Ground-state phase diagram of the hard-core lattice gas on the cubic lattice of linked octahedra

The infinite cubic lattice of linked octahedra consists of the integer points (x, y, z) with exactly two coordinates divisible by 3, with metric R² = x² + y² + z². Each site has an occupation n = 0 or 1, and H = Σ V nᵢnⱼ − Σ μ nᵢ, counting each pair once, with couplings labelled by symmetry class. No two particles may form a pair of class 1 or 2.

class | R² | example | pairs per site
1 | 1 | (1,0,0) to (2,0,0) | 1/2
2 | 2 | (1,0,0) to (0,1,0) | 2
3 | 4 | (−1,0,0) to (1,0,0) | 1/2
4 | 5 | (2,0,0) to (0,1,0) | 4
5 | 8 | (2,0,0) to (0,2,0) | 2

Bound the ground-state energy per site, E₀, for all real V₃, V₄, V₅ and μ.

With spatial averages θ = ⟨n⟩ and P = ⟨nᵢnⱼ⟩, the energy per site is E = −μθ + (1/2)V₃P₃ + 4V₄P₄ + 2V₅P₅. An inequality that holds in every state of a small cluster can be averaged over all the cluster's symmetry images. That makes it a linear constraint on these moments in any configuration, periodic or not. Below, a, b, c, … are the values on a cluster's sites, in order, and brackets give the classes of their pairs.

On the pair a (−1,0,0), b (1,0,0) [in class 3], L₁ = ⟨a(1−b)⟩ = θ − P₃ ≥ 0.
On the triangle a (2,0,0), b (0,1,0), c (0,0,1) [bc excluded; ab, ac in class 4], the integer N = b+c−a has ⟨N⟩ = θ and ⟨N²⟩ = 3θ − 4P₄, so N(N−1) ≥ 0 gives L₂ = θ − 2P₄ ≥ 0.
On (1,0,0), (2,0,0), (0,2,0) [ab excluded; ac in 4; bc in 5], (a+b−c)(a+b−c−1) ≥ 0 gives L₃ = θ − P₄ − P₅ ≥ 0.
On the tetrahedron a (1,0,0), b (2,0,0), c (0,1,0), d (0,0,1) [ab, ac, ad, cd excluded; bc, bd in 4], N = a+b+c+d has ⟨N⟩ = 4θ and ⟨N²⟩ = 4θ + 4P₄, so (N−1)(N−2) ≥ 0 gives L₄ = 1 − 4θ + 2P₄ ≥ 0.
On a (0,−1,0), b (−1,0,0), c (1,0,0), d (0,1,0), e (0,0,2) [ab, ac, bd, cd excluded; ad, bc in 3; ae, be, ce, de in 4], N = a+b+c+d−e has ⟨N⟩ = 3θ and ⟨N²⟩ = 5θ + 4P₃ − 8P₄, so N(N−1) ≥ 0 gives L₅ = θ + 2P₃ − 4P₄ ≥ 0.
On a (1,0,0), b (2,0,0), c (0,1,0), d (0,2,0), e (0,0,1) [ab, ac, ae, cd, ce excluded; ad, bc, be, de in 4; bd in 5], N = a+b+c+d+e has ⟨N⟩ = 5θ and ⟨N²⟩ = 5θ + 8P₄ + 2P₅, so (N−1)(N−2) ≥ 0 gives L₆ = 1 − 5θ + 4P₄ + P₅ ≥ 0.
On the regular octahedron a (0,0,−1), b (0,−1,0), c (−1,0,0), d (1,0,0), e (0,1,0), f (0,0,1) [ab, ac, ad, ae, bc, bd, bf, ce, cf, de, df, ef excluded; af, be, cd in 3], N = a+b+c+d+e+f has ⟨N⟩ = 6θ and ⟨N²⟩ = 6θ + 6P₃, so (N−1)(N−2) ≥ 0 gives L₇ = 1 − 6θ + 3P₃ ≥ 0.
On a (0,0,−1), b (0,−1,0), c (1,0,0), d (2,0,0), e (0,1,0), f (0,0,1) [ab, ac, ae, bc, bf, cd, ce, cf, ef excluded; af, be in 3; ad, bd, de, df in 4], N = a+b+c+d+e+f has ⟨N⟩ = 6θ and ⟨N²⟩ = 6θ + 4P₃ + 8P₄, so (N−1)(N−2) ≥ 0 gives L₈ = 1 − 6θ + 2P₃ + 4P₄ ≥ 0.
On a (0,0,−1), b (1,0,0), c (2,0,0), d (0,1,0), e (0,2,0), f (0,0,1) [ab, ad, bc, bd, bf, de, df excluded; af in 3; ac, ae, be, cd, cf, ef in 4; ce in 5], N = a+b+c+d+e+f has ⟨N⟩ = 6θ and ⟨N²⟩ = 6θ + 2P₃ + 12P₄ + 2P₅, so (N−1)(N−2) ≥ 0 gives L₉ = 1 − 6θ + P₃ + 6P₄ + P₅ ≥ 0.
On a (1,0,0), b (2,0,0), c (0,1,0), d (0,2,0), e (0,0,1), f (0,0,2) [ab, ac, ae, cd, ce, ef excluded; ad, af, bc, be, cf, de in 4; bd, bf, df in 5], N = a+b+c+d+e+f has ⟨N⟩ = 6θ and ⟨N²⟩ = 6θ + 12P₄ + 6P₅, so (N−1)(N−2) ≥ 0 gives L₁₀ = 1 − 6θ + 6P₄ + 3P₅ ≥ 0.
On a (0,0,−1), b (0,−1,0), c (−1,0,0), d (1,0,0), e (2,0,0), f (0,1,0), g (0,2,0), k (0,0,1), add these lines, whose means follow the arrows:
  2(e + g) → 4θ
  2(ak + bf + cd) → 6P₃
  −(ae + ag + ek + gk) − 2(be + cg + dg + ef) → −12P₄
  −2eg → −2P₅
Over 32 allowed states the least sum is 0, so L₁₁ = 2θ + 3P₃ − 6P₄ − P₅ ≥ 0.
On the sites of L₁₁, add:
  −2(a + b + c + d + f + k) → −12θ
  2(ak + bf + cd) → 6P₃
  2(be + cg) + ae + ag + ek + gk → 8P₄
  −2eg → −2P₅
Over 32 allowed states the least sum is −2, so L₁₂ = 1 − 6θ + 3P₃ + 4P₄ − P₅ ≥ 0.
On a (0,0,−1), b (0,−1,0), c (−1,0,0), d (1,0,0), e (2,0,0), f (0,1,0), g (0,2,0), k (0,0,1), l (0,0,2), add:
  e + g + l → 3θ
  ak + bf + cd → 3P₃
  −(ae + ag + be + bl + cg + cl + dg + dl + ef + ek + fl + gk) → −12P₄
  eg + el + gl → 3P₅
Over 56 allowed states the least sum is 0, so L₁₃ = θ + P₃ − 4P₄ + P₅ ≥ 0.
On the sites of L₁₃, add:
  −2(a + b + c) − 3(e + g + l) − 5(d + f + k) → −30θ
  ak + bf + cd → 3P₃
  2(dg + dl + ef + ek + fl + gk) + ae + ag + be + bl + cg + cl → 18P₄
  eg + el + gl → 3P₅
Over 56 allowed states the least sum is −6, so L₁₄ = 2 − 10θ + P₃ + 6P₄ + P₅ ≥ 0.
On a (1,0,0), b (2,0,0), c (0,1,0), d (3,1,0), e (0,2,0), f (3,2,0), g (1,3,0), k (2,3,0), l (0,0,1), m (3,0,1), o (0,3,1), p (3,3,1), r (0,0,2), s (3,0,2), t (0,3,2), u (3,3,2), v (1,0,3), w (2,0,3), β (0,1,3), γ (3,1,3), ζ (0,2,3), η (3,2,3), κ (1,3,3), ξ (2,3,3), add:
  −4(a + b + c + d + e + f + g + k + l + m + o + p + r + s + t + u + v + w + β + γ + ζ + η + κ + ξ) → −96θ
  2(ad + ae + am + ar + bc + bf + bl + bs + cg + co + cr + dk + dp + ds + ek + el + et + fg + fm + fu + gp + gt + ko + ku + lv + lβ + mw + mγ + oζ + oκ + pη + pξ + rw + rζ + sv + sη + tβ + tξ + uγ + uκ + vγ + vζ + wβ + wη + βκ + γξ + ζξ + ηκ) → 96P₄
  af + as + be + br + ck + ct + dg + du + er + fs + gu + kt + lw + lζ + mv + mη + oβ + oξ + pγ + pκ + vη + wζ + βξ + γκ → 24P₅
Over 26,441 allowed states the least sum is −18, so L₁₅ = 3 − 16θ + 16P₄ + 4P₅ ≥ 0.

These, with the obvious P₃ ≥ 0, P₄ ≥ 0 and P₅ ≥ 0, enclose a polytope with 16 vertices. As E is linear, its least value at a vertex bounds E₀ from below.

vertex | k with Lₖ = 0 | θ | P₃ | P₄ | P₅ | E
I | 7, 8, 9, 10, 12 | 1/6 | 0 | 0 | 0 | −μ/6
II | 1, 2, 3, 5, 11, 13 | 0 | 0 | 0 | 0 | 0
III | 1, 2, 4, 6, 7, 10, 13, 14 | 1/3 | 1/3 | 1/6 | 0 | (V₃ + 4V₄ − 2μ)/6
IV | 6, 7, 8, 9, 10, 14, 15 | 1/4 | 1/6 | 1/24 | 1/12 | (V₃ + 2V₄ + 2V₅ − 3μ)/12
V | 1, 10 | 1/6 | 1/6 | 0 | 0 | (V₃ − 2μ)/12
VI | 5, 7, 13 | 1/6 | 0 | 1/24 | 0 | (V₄ − μ)/6
VII | 1, 2, 3, 4, 7 | 1/3 | 1/3 | 1/6 | 1/6 | (V₃ + 4V₄ + 2V₅ − 2μ)/6
VIII | 1, 6, 10, 15 | 1/4 | 1/4 | 1/24 | 1/12 | (3V₃ + 4V₄ + 4V₅ − 6μ)/24
IX | 1, 3, 4, 6, 8, 9, 12, 14, 15 | 1/4 | 1/4 | 0 | 1/4 | (V₃ + 4V₅ − 2μ)/8
X | 9, 10, 15 | 5/24 | 1/6 | 0 | 1/12 | (2V₃ + 4V₅ − 5μ)/24
XI | 3, 7, 11, 12 | 1/6 | 0 | 1/30 | 2/15 | (4V₄ + 8V₅ − 5μ)/30
XII | 2, 3, 5, 7, 11, 13 | 2/9 | 1/9 | 1/9 | 1/9 | (V₃ + 8V₄ + 4V₅ − 4μ)/18
XIII | 3, 12 | 1/7 | 0 | 0 | 1/7 | (2V₅ − μ)/7
XIV | 1, 10, 15 | 5/24 | 5/24 | 0 | 1/12 | (5V₃ + 8V₅ − 10μ)/48
XV | 5, 7, 11 | 1/6 | 0 | 1/24 | 1/12 | (V₄ + V₅ − μ)/6
XVI | 3, 4, 7, 8, 12, 14 | 5/18 | 2/9 | 1/18 | 2/9 | (2V₃ + 4V₄ + 8V₅ − 5μ)/18

Periodic structures realize these:
I: particles only where y ≡ 1 mod 3 (6-site cell, space group P4mm).
II: the empty lattice.
III: particles only at (0,−1,0), (2,0,0), (0,1,0), (1,0,3), with periods (3,3,0), (3,0,3), (0,3,3) (12-site cell, space group I4/mcm).
IV: particles only at (0,0,−1), (0,0,1), (2,0,3), with periods (3,0,0), (0,3,0), (0,0,6) (12-site cell, space group Pmm2).
V: particles only where x + 3y + z ≡ 0 mod 6 (12-site cell, space group I4/mmm).
VI: particles only at (0,1,0), (1,0,3), with periods (3,3,0), (3,0,3), (0,3,3) (12-site cell, space group Ima2).
VII: particles only at (1,0,−3), (0,0,−1), (0,0,1), (0,3,1), (0,−1,3), (2,0,3), (0,1,3), (0,0,5), with periods (3,3,0), (3,−3,0), (3,0,6) (24-site cell, space group I4/mcm).
VIII: particles only at (0,0,−1), (1,3,0), (0,0,1), (3,0,1), (0,3,2), (2,0,3), with periods (3,3,3), (3,−3,3), (−3,3,3) (24-site cell, space group Immm).
IX: particles only at (0,0,−1), (3,1,0), (1,3,0), (0,0,1), (2,0,3), (0,2,3), with periods (3,3,3), (3,−3,3), (−3,3,3) (24-site cell, space group Im-3m).
X: particles only at (0,0,−1), (2,3,0), (0,0,1), (0,2,3), (0,4,3), with periods (3,0,0), (0,6,0), (0,0,6) (24-site cell, space group P4mm).
XI: particles only at (0,4,0), (0,0,1), (1,0,3), (0,2,3), (0,0,5), with periods (3,0,0), (0,6,−3), (0,3,6) (30-site cell, space group P4).
XII: particles only at (0,0,−4), (0,0,1), (0,3,1), (−1,0,3), (1,0,3), (0,2,3), (0,4,3), (0,0,5), with periods (3,3,0), (3,−3,0), (3,0,9) (36-site cell, space group I4/mcm).
XIII: particles only at (1,−3,0), (0,4,0), (0,0,1), (2,0,3), (0,2,3), (0,0,5), with periods (−3,3,3), (6,3,0), (3,0,6) (42-site cell, space group R-3).
XIV: particles only at (0,0,−1), (3,−1,0), (3,1,0), (−1,3,0), (1,3,0), (0,0,1), (2,0,3), (4,0,3), (−1,3,3), (1,3,3), with periods (6,0,0), (0,6,0), (0,0,6) (48-site cell, space group Pmmm).
XV: particles only at (0,−2,0), (2,0,0), (0,2,0), (3,4,0), (0,0,1), (1,0,3), (0,2,3), (0,0,5), with periods (3,0,3), (3,6,−3), (−3,6,3) (48-site cell, space group Cmc2₁).

No structure was found for XVI, so the bounds do not meet everywhere. At μ = 2, V₃ = 1, V₄ = 0, V₅ = −1, for example, XVI and IX give −8/9 ≤ E₀ ≤ −7/8, a gap of 1.6% of the range of the realized vertices' energies, −7/8 to 0. A realized vertex is a ground state wherever no adjacent vertex (in brackets) is lower, for example:
XIII: 12V₅ + μ ≤ 0 (I), μ ≥ 2V₅ (II), 7V₃ + 12V₅ ≥ 6μ (IX), 28V₄ ≥ 4V₅ + 5μ (XI).
XIV: 2μ ≥ V₃ + 8V₅ (V), V₃ + 8V₄ ≥ 2μ (VIII), V₃ + 16V₅ ≥ 2μ (IX), V₃ ≤ 0 (X).
XV: μ ≥ V₄ + V₅ (II), V₅ ≤ 0 (VI), 3V₅ ≥ V₄ (XI), V₃ + 5V₄ + V₅ ≥ μ (XII).

The last table starts from the box in which each moment has its own range, and admits the Lₖ by cluster size. It counts the region's vertices and those that a structure realizes. The searches whose results were kept took 2 s.

inequalities | vertices | realized | relative volume
none | 16 | 1 | 4440
up to 2 sites | 12 | 1 | 2220
up to 3 sites | 9 | 1 | 417
up to 4 sites | 9 | 4 | 2.79
up to 5 sites | 12 | 4 | 2.00
up to 6 sites | 15 | 9 | 1.05
up to 8 sites | 16 | 12 | 1.03
up to 9 sites | 14 | 12 | 1.001
up to 24 sites | 16 | 15 | 1.000